Ground-state energy in 3 dimensions of matter with the Riesz repulsion 1/r⁴

Identical classical particles lie in 3 dimensions at mean density 1, with the pair energy v(r) = 1/r⁴. Bound e₀, the infimum of the energy per particle e over all periodic configurations, with any cell and any number of particles in it.

Bounds are rounded outwards (lower ones down, upper ones up). Gaps come from the printed bounds, and shares of the slack are rounded so that they add up.

The potential is a mixture of Gaussians, v = ∫ exp(−τr²) dμ with dμ = τ dτ. Each is positive and has a positive transform, so it contributes at least the larger of 0 and [(π/τ)^(3/2) − 1]/2. So split v at τ = π into the narrow part s = Γ(2, πr²)/(Γ(2) r⁴) and the wide part w, with ŵ(k) = ∫₀^π (π/τ)^(3/2) exp(−π²k²/τ) dμ. Poisson summation gives
e = b + ½ Σ n s(r) + ½ Σ m ŵ(k),
where n is the mean number of partners at distance r, m ≥ 0 is the Bragg intensity at |k| > 0 (1 for each reciprocal vector of a lattice), and transforms use exp(−2πik·x). Both sums are nonnegative, as in Onsager's argument, so e₀ ≥ b = [ŵ(0) − w(0)]/2 ≈ (19.73921 − 4.9348)/2, which rounds down to 7.40220.

Crystals, with both sums taken over all shells and their tails bounded:
crystal | first two r (n) | ½ Σ n s | first two k (m) | ½ Σ m ŵ | e, at most
fcc | 1.122 (12), 1.587 (6) | 0.35953 | 1.091 (8), 1.26 (6) | 0.21934 | 7.9811
ideal hcp | 1.122 (12), 1.587 (6) | 0.35954 | 1.029 (1.5), 1.091 (2) | 0.21957 | 7.9814
bcc | 1.091 (8), 1.26 (6) | 0.3667 | 1.122 (12), 1.587 (6) | 0.2171 | 7.9860
A15 | 1 (1.5), 1.118 (6) | 0.3894 | 1 (1.5), 1.118 (6) | 0.2294 | 8.0210
simple cubic | 1 (6), 1.414 (12) | 0.55771 | 1 (6), 1.414 (12) | 0.30625 | 8.2662
diamond | 0.866 (4), 1.414 (12) | 1.1528 | 0.866 (4), 1.414 (12) | 0.5409 | 9.0959

The sums can't both be small. For any radial Schwartz function g, Σ n g(r) − Σ m ĝ(k) = ĝ(0) − g(0), so g ≤ s and ĝ ≥ −ŵ give Cohn and Kumar's bound e₀ ≥ b + [ĝ(0) − g(0)]/2. One shell, the same in r and k, satisfies this identity for every cubic in x = πr² times e⁻ˣ if 8x² − 42x + 35 = 0 and n = m = eˣ/((4/3)x − 1). The larger root is x = 4.211, so r = 1.1578 and n = 14.61. A cubic can thus gain at most (14.61/2)(0.04301 + 0.02661), which rounds up to 0.509. With x = πr² and y = πk², the transform takes x, x², x³ times e⁻ˣ to 1.5 − y, 3.75 − 5y + y², 13.125 − 26.25y + 10.5y² − y³ times e⁻ʸ. So
g = (0.332 + 0.38x + 0.435x² − 0.0904x³) e⁻ˣ has
ĝ = (1.34675 − 0.182y − 0.5142y² + 0.0904y³) e⁻ʸ.
Interval arithmetic proves both inequalities for this pair, which gains 0.507375: e₀ ≥ 7.909.

Optimized polynomials, verified in the same way. Gaps are relative to the upper bound. The shells (uncertified) are the first with a weight over 0.001 in the relaxed optimum, the cheapest n, m ≥ 0 that obey Poisson's formula to that degree. No configuration need have them.
degree | r (n) | k (m) | lower bound | gap | seconds
3 | 1.158 (14.6) | 1.158 (14.6) | 7.9108 | 0.88% | 0.08
7 | 1.144 (13.5), 1.918 (33.5) | 1.144 (13.5), 1.918 (33.5) | 7.9376 | 0.55% | 0.1
11 | 1.142 (13.4), 1.886 (27.8) | 1.142 (13.4), 1.886 (27.8) | 7.9398 | 0.52% | 0.1
19 | 1.142 (13.4), 1.871 (25) | 1.142 (13.4), 1.871 (25) | 7.9406 | 0.51% | 0.2
31 | 1.142 (13.4), 1.871 (24.9) | 1.142 (13.4), 1.871 (24.9) | 7.9406 | 0.51% | 0.3
So 7.9406 ≤ e₀ ≤ 7.9811.

On the fcc crystal, the slack n (s − g)/2 or m (ŵ + ĝ)/2 of the last g is shared as 6.0% at r = 1.122, 27.1% at r = 1.587, 1.0% at r = 1.944, 24.6% at k = 1.091, 36.8% at k = 1.26, 2.5% at k = 1.782 and 2.0% farther out.

With the g of degree 31, Σ n (s − g) is at most twice the gap of 0.0405 in any configuration at least as good as the best crystal here. For r ≤ 0.9, s − g ≥ 0.2, so a particle averages at most 0.41 partners there, where an ideal gas has 3.1.